Replacing the long-range repulsion in a 14-dot piece of the square lattice by a short-range lower bound

The dots, with one orbital each, lie on a square grid:

 1   2       3   4
 5   6   7   8
         9  10  11
        12  13  14

The 17 nearest-neighbour bonds are 1–2, 3–4, 5–6–7–8, 9–10–11, 12–13–14, 1–5, 2–6, 3–8, 7–9, 8–10, 9–12, 10–13 and 11–14. The Hamiltonian is H = −t Σ hᵢⱼ + U Σ nᵢ↑nᵢ↓ + Σ Vᵢⱼnᵢnⱼ, where hᵢⱼ = Σσ (c†ᵢσ cⱼσ + h.c.) hops along a bond. Here t = 1 and U = 8, so energies are in units of t. The last sum has each pair of dots once. At r spacings apart, Vᵢⱼ is 1.6/r rounded to 0.01.

E₀ is the lowest energy of this finite extended Hubbard model with three electrons. How much of the repulsion can a short-range model keep, while staying below it as an operator?

Bounds are rounded outwards (lower ones down, upper ones up), and the uniform repulsion W is rounded down. Errors come from the printed numbers.

Up to one-body terms the repulsion is ½Σᵢⱼ Vᵢⱼnᵢnⱼ, with Vᵢᵢ = U. Some of its rows are:
dot 1: 8.00, 1.60, 0.53, 0.40, 1.60, 1.13, 0.72, 0.51, 0.57, 0.44, 0.36, 0.44, 0.38, 0.32
dot 2: 1.60, 8.00, 0.80, 0.53, 1.13, 1.60, 1.13, 0.72, 0.72, 0.57, 0.44, 0.51, 0.44, 0.38
dot 3: 0.53, 0.80, 8.00, 1.60, 0.51, 0.72, 1.13, 1.60, 0.72, 0.80, 0.72, 0.51, 0.53, 0.51
dot 4: 0.40, 0.53, 1.60, 8.00, 0.39, 0.51, 0.72, 1.13, 0.57, 0.72, 0.80, 0.44, 0.51, 0.53
dot 5: 1.60, 1.13, 0.51, 0.39, 8.00, 1.60, 0.80, 0.53, 0.72, 0.51, 0.39, 0.57, 0.44, 0.36
dot 6: 1.13, 1.60, 0.72, 0.51, 1.60, 8.00, 1.60, 0.80, 1.13, 0.72, 0.51, 0.72, 0.57, 0.44

Put xᵢ = nᵢ − ρᵢ, with ρ = (0.31, 0.22, 0.12, 0.04, 0.26, 0.22, 0.17, 0.25, 0.22, 0.33, 0.18, 0.17, 0.3, 0.21) rounded from the density of H's numerical ground state and adjusted so that Σxᵢ = 0; all eigenvalues below are on such neutral vectors. If V − W is positive semidefinite on them, dropping ½x·(V − W)x can only lower the energy. This is Onsager's argument, and it leaves the repulsion W and a one-body potential. The simpler model's ground state, tried in the full H, also gives an upper bound. A uniform on-site W can be as large as V's least eigenvalue, 5.692, whose charge pattern is (0.01, −0.03, 0.09, 0.02, 0.03, −0.08, 0.29, −0.33, −0.41, 0.54, −0.22, 0.29, −0.40, 0.21). With W = 5.69, the dropped term's mean in H's numerical ground state is spread over V's eigenvectors as follows.

eigenvalue v | ⟨x²⟩ along it | ½(v − 5.69)⟨x²⟩
5.692 | 0.2486 | 0.0002
5.854 | 0.2329 | 0.019
6.014 | 0.2173 | 0.035
6.144 | 0.1762 | 0.040
6.344 | 0.1745 | 0.057
6.418 | 0.2361 | 0.086
6.605 | 0.1765 | 0.081
6.867 | 0.2309 | 0.136
6.959 | 0.2229 | 0.141
7.543 | 0.1451 | 0.134
8.381 | 0.1361 | 0.183
9.220 | 0.0955 | 0.169
10.809 | 0.0325 | 0.083

A small semidefinite program then chooses, for each of three ranges, a W that is positive semidefinite on neutral vectors and makes that mean nearly least, and V − W ⪰ 0 is checked exactly after rounding. The longest-ranged W is not shown. The table has each entry where some W isn't 0.

dot or pair | V | W on-site | W up to one bond
1 | 8.00 | 5.91 | 7.18
2 | 8.00 | 5.95 | 6.62
3 | 8.00 | 6.00 | 6.99
4 | 8.00 | 6.49 | 6.97
5 | 8.00 | 6.03 | 6.83
6 | 8.00 | 5.62 | 6.29
7 | 8.00 | 5.70 | 6.26
8 | 8.00 | 5.95 | 6.37
9 | 8.00 | 5.64 | 6.35
10 | 8.00 | 5.26 | 6.42
11 | 8.00 | 6.11 | 6.72
12 | 8.00 | 5.93 | 7.03
13 | 8.00 | 5.59 | 6.41
14 | 8.00 | 5.95 | 7.04
1–2 | 1.60 | 0 | 0.59
1–5 | 1.60 | 0 | 0.66
2–6 | 1.60 | 0 | 0.24
3–4 | 1.60 | 0 | 0.78
3–8 | 1.60 | 0 | 0.46
5–6 | 1.60 | 0 | 0.25
6–7 | 1.60 | 0 | 0.42
7–8 | 1.60 | 0 | 0.27
7–9 | 1.60 | 0 | 0.31
8–10 | 1.60 | 0 | 0.43
9–10 | 1.60 | 0 | 0.27
9–12 | 1.60 | 0 | 0.56
10–11 | 1.60 | 0 | 0.40
10–13 | 1.60 | 0 | 0.13
11–14 | 1.60 | 0 | 0.64
12–13 | 1.60 | 0 | 0.52
13–14 | 1.60 | 0 | 0.44

Each interacting model's energy is certified by Cholesky factorization in every spin sector, in about 0.2 s. The best determinant found gives −4.542, which is 0.307 above the last row's upper bound. Errors are measured from that bound, as shares of this correlation energy.

W | largest eigenvalue of V − W | dropped term's mean in H's state | Σ⟨nᵢ↑nᵢ↓⟩ in the simpler model | E₀ ≥ | E₀ ≤ | lower bound's error
none (Hartree) | 10.81 | 7.780 | 0.44 | −13.891 | 0.494 | 2945%
uniform on-site | 5.12 | 1.164 | 0.02 | −6.078 | −4.760 | 400%
on-site | 4.99 | 1.030 | 0.03 | −5.922 | −4.795 | 350%
up to one bond | 3.22 | 0.327 | 0.02 | −5.192 | −4.829 | 112%
up to two bonds | 1.76 | 0.136 | 0.02 | −4.989 | −4.845 | 46%
all of V | 0.00 | 0.000 | 0.02 | −4.850 | −4.849 | –

Cutting V off in the fluctuations x, while keeping the one-body potential, isn't safe. Taking U alone or U and the bonds' Vᵢⱼ as W leaves least eigenvalues of −2.31 and −2.08 in V − W, and gives energies of about −3.356 and −4.385, both above E₀.